Building Bazley's bound for ¹A′, ³A′ and ³A″ in LiH₂³⁺ (isosceles triangle with apex angle 120°, R = 2.5 bohr)

Two electrons move in the continuum around fixed nuclei: Li and H(2) are each a distance R from H(1), at an angle of 120°, where R = 2.5. In atomic units Ĥ = h₁ + h₂ + 1/r₁₂, with h = −∇²/2 − 3/r_Li − 1/r_H(1) − 1/r_H(2). Energies omit the nuclear repulsion, 1/2.5 + 3/2.5 + 3/4.33 ≈ 2.293. The point group is Cs, with Li at (1.32, 0, 0), H(1) at (−1.04, −0.82, 0) and H(2) at (−2.93, 0.82, 0). In each of the sectors ¹A′ (totally symmetric), ³A′ and ³A″ (transforming like z), the levels are E₀ ≤ E₁ ≤ …, with each multiplet counted once. Which configurations carry the lower bound on E₀?

Bounds are rounded outwards (lower ones down, upper ones up). Gaps and percentages come from the printed numbers.

The states of h below −0.717 are counted by the eigenvalues above 1 of its Birman–Schwinger kernel. Expanding that in 1950 Sturmians, with a bound on the rest, shows that eigenvalue number 22 is at most 0.982, so there are only 21: 15×a′ + 6×a″. Gaussian orbitals |i⟩ approximate those, and 2×a″ + 7×a′ more, marked °, allow for correlation. Bounds on their residuals prove h ≥ Σ eᵢ|i⟩⟨i| − 0.717(1 − P), where P projects on all 30. These are the main ones used below, with their radius about the centre of charge, their mean inverse distance from each kind of centre (which shows where they sit) and their e:

orbital | √⟨r²⟩ | ⟨1/r_Li⟩ | ⟨1/r_H(1)⟩ | ⟨1/r_H(2)⟩ | e
1a′ | 1.43 | 3.00 | 0.40 | 0.23 | −5.138
2a′ | 1.59 | 0.58 | 0.99 | 0.38 | −2.175
3a′ | 2.08 | 0.72 | 0.41 | 0.28 | −1.747
1a″ | 2.05 | 0.76 | 0.40 | 0.24 | −1.732
4a′ | 2.7 | 0.55 | 0.46 | 0.63 | −1.611
5a′ | 2.7 | 0.71 | 0.35 | 0.33 | −1.599
6a′ | 2.6 | 0.47 | 0.72 | 0.55 | −1.397
2a″ | 2.8 | 0.40 | 0.46 | 0.34 | −1.191
3a″ | 3.2 | 0.37 | 0.33 | 0.25 | −1.014
9a′ | 3.3 | 0.40 | 0.34 | 0.43 | −1.008
4a″ | 4.1 | 0.37 | 0.27 | 0.19 | −0.911
12a′ | 4.9 | 0.37 | 0.21 | 0.15 | −0.834
5a″ | 3.9 | 0.31 | 0.31 | 0.35 | −0.821
7a″° | 2.2 | 1.30 | 0.41 | 0.24 | −0.523
17a′° | 3.0 | 0.73 | 0.44 | 0.69 | −0.392
8a″° | 2.8 | 0.82 | 0.40 | 0.23 | −0.340
21a′° | 2.5 | 1.34 | 0.97 | 0.29 | −0.011
22a′° | 2.1 | 2.42 | 0.67 | 0.37 | 0.102

Without repulsion a configuration has its bare energy, the sum of its e. A state with an electron outside P is only known to lie above −5.138 − 0.717 = −5.855, a ceiling on every bound from these orbitals. Bazley's projection restores part of the repulsion: by Cauchy–Schwarz, 1/r₁₂ is at least the operator that is (Q r₁₂ Q)⁻¹ on a set Q of configurations and 0 elsewhere, so that replacement lowers every level. A bound is set either by an eigenvalue of the matrix inside Q or by something left outside. Q starts from the lowest configuration. Each later step adds the lowest one outside if that holds the bound down, and otherwise the one that gains most at that step. The first few give a certificate: with their bare energies D on a diagonal and a rounded matrix M ≥ Q r₁₂ Q, completing squares in D + M⁻¹ − x leaves as many negative ones as there are eigenvalues below x. That is done with the exact M⁻¹ and shown rounded, without terms under 0.0005, and rounding M and x can leave it a little below the table's row for the same configurations. The conclusions use each table's last row, and not these short certificates.

¹A′ has 22·23/2 (a′⊗a′) + 8·9/2 (a″⊗a″) = 289 configurations. From above, 128 correlated Gaussians give −8.5466, which leaves 1.7294 to recover from bare (1a′)².

added to Q | its bare energy | bound set by | E₀ ≥ | recovered
(1a′)² | −5.138 − 5.138 = −10.276 | Q's matrix | −8.905 | 79.3%
1a′ 5a′ | −5.138 − 1.599 = −6.737 | Q's matrix | −8.880 | 80.7%
1a′ 22a′° | −5.138 + 0.102 = −5.036 | Q's matrix | −8.854 | 82.2%
1a′ 2a′ | −5.138 − 2.175 = −7.313 | Q's matrix | −8.841 | 83.0%
1a′ 21a′° | −5.138 − 0.011 = −5.149 | Q's matrix | −8.830 | 83.6%
1a′ 12a′ | −5.138 − 0.834 = −5.972 | Q's matrix | −8.816 | 84.4%
1a′ 9a′ | −5.138 − 1.008 = −6.146 | Q's matrix | −8.805 | 85.1%
all 289 |  | Q's matrix | −8.701 | 91.1%

For the first three, with x = −8.857:

rows of M | rows of M⁻¹, to four decimals | diagonal of D + M⁻¹ − x
0.730  −0.188  −0.140 | 1.4316  0.1345  0.1413 | 0.0126
−0.188  2.261  −0.247 | 0.1345  0.4622  0.0804 | 2.5822
−0.140  −0.247  1.654 | 0.1413  0.0804  0.6286 | 4.4496

The quadratic form is about 4.450(v₃ + 0.032v₁ + 0.018v₂)² + 2.581(v₂ + 0.051v₁)² + 0.0014v₁². Outside Q nothing is below 1a′ 2a′ at −7.313, so E₀ ≥ −8.857, against the table's −8.854.

³A′ has 22·21/2 (a′⊗a′) + 8·7/2 (a″⊗a″) = 259 configurations. From above, 256 correlated Gaussians give −6.8381, which leaves 0.4749 to recover from bare 1a′ 2a′.

added to Q | its bare energy | bound set by | E₀ ≥ | recovered
1a′ 2a′ | −5.138 − 2.175 = −7.313 | 1a′ 3a′ | −6.885 | 90.1%
1a′ 3a′ | −5.138 − 1.747 = −6.885 | Q's matrix | −6.875 | 92.2%
1a′ 4a′ | −5.138 − 1.611 = −6.749 | Q's matrix | −6.868 | 93.7%
1a′ 9a′ | −5.138 − 1.008 = −6.146 | Q's matrix | −6.866 | 94.1%
2a′ 4a′ | −2.175 − 1.611 = −3.786 | Q's matrix | −6.865 | 94.3%
1a′ 6a′ | −5.138 − 1.397 = −6.535 | Q's matrix | −6.863 | 94.8%
1a′ 17a′° | −5.138 − 0.392 = −5.530 | Q's matrix | −6.862 | 95.0%
all 259 |  | Q's matrix | −6.849 | 97.7%

For the first three, with x = −6.869:

rows of M | rows of M⁻¹, to four decimals | diagonal of D + M⁻¹ − x
2.280  −0.089  −0.596 | 0.4636  0.0047  0.0948 | 0.0196
−0.089  1.893  0.341 | 0.0047  0.5397  −0.0625 | 0.5237
−0.596  0.341  2.898 | 0.0948  −0.0625  0.3719 | 0.4919

The quadratic form is about 0.524(v₂ + 0.009v₁ − 0.119v₃)² + 0.484(v₃ + 0.197v₁)² + 0.0007v₁². Outside Q nothing is below 1a′ 5a′ at −6.737, so E₀ ≥ −6.869, against the table's −6.868.

³A″ has 22·8 (a′⊗a″) = 176 configurations. From above, 256 correlated Gaussians give −6.2596, which leaves 0.6104 to recover from bare 1a′ 1a″.

added to Q | its bare energy | bound set by | E₀ ≥ | recovered
1a′ 1a″ | −5.138 − 1.732 = −6.870 | 1a′ 2a″ | −6.329 | 88.6%
1a′ 2a″ | −5.138 − 1.191 = −6.329 | Q's matrix | −6.308 | 92.1%
1a′ 4a″ | −5.138 − 0.911 = −6.049 | Q's matrix | −6.301 | 93.2%
1a′ 8a″° | −5.138 − 0.340 = −5.478 | Q's matrix | −6.295 | 94.2%
1a′ 7a″° | −5.138 − 0.523 = −5.661 | Q's matrix | −6.292 | 94.7%
1a″ 5a′ | −1.732 − 1.599 = −3.331 | Q's matrix | −6.289 | 95.2%
1a′ 5a″ | −5.138 − 0.821 = −5.959 | Q's matrix | −6.288 | 95.3%
all 176 |  | Q's matrix | −6.275 | 97.5%

For the first three, with x = −6.302:

rows of M | rows of M⁻¹, to four decimals | diagonal of D + M⁻¹ − x
1.774  −0.389  −0.408 | 0.5926  0.0664  0.0622 | 0.0246
−0.389  3.176  0.317 | 0.0664  0.3251  −0.0214 | 0.2981
−0.408  0.317  3.546 | 0.0622  −0.0214  0.2911 | 0.5441

The quadratic form is about 0.544(v₃ + 0.114v₁ − 0.039v₂)² + 0.297(v₂ + 0.231v₁)² + 0.0015v₁². Outside Q nothing is below 1a′ 3a″ at −6.152, so E₀ ≥ −6.302, against the table's −6.301.

Taking out of the full Q every configuration with an orbital of one symmetry lowers the bounds by:

orbitals | ¹A′ | ³A′ | ³A″
a′ | 1.575 (to bare (1a′)²) | 0.464 (to bare 1a′ 2a′) | 0.595 (to bare 1a′ 1a″)
a″ | 0.017 | 0.001 | 0.595 (to bare 1a′ 1a″)

The full bounds took 34 s. In the vector that attains each (uncertified), the slack comes from the projected repulsion and from replacing h by e. Those two parts reach from the unrounded bound up to that vector's own true energy, and so need not add up to the gap to the Gaussians' upper bound. That gap is also given relative to the ionization energy (the ion's ground energy, from a separate trial function, less this level's upper bound: −5.132 + 8.546 = 3.414 for ¹A′, −5.132 + 6.838 = 1.706 for ³A′, −5.132 + 6.259 = 1.127 for ³A″).

sector | leading weights | true − projected repulsion | ⟨h₁ + h₂⟩ − bare | gap
¹A′ | (1a′)² 0.979, 1a′ 5a′ 0.0078, 1a′ 2a′ 0.0041 | 1.6385 − 1.4898 = 0.1487 | 0.0259 | 0.1544 (4.5%)
³A′ | 1a′ 2a′ 0.933, 1a′ 4a′ 0.050, 1a′ 5a′ 0.0082 | 0.4242 − 0.4225 = 0.0017 | 0.0096 | 0.0109 (0.64%)
³A″ | 1a′ 1a″ 0.889, 1a′ 2a″ 0.076, 1a′ 4a″ 0.024 | 0.5300 − 0.5211 = 0.0089 | 0.0153 | 0.0154 (1.4%)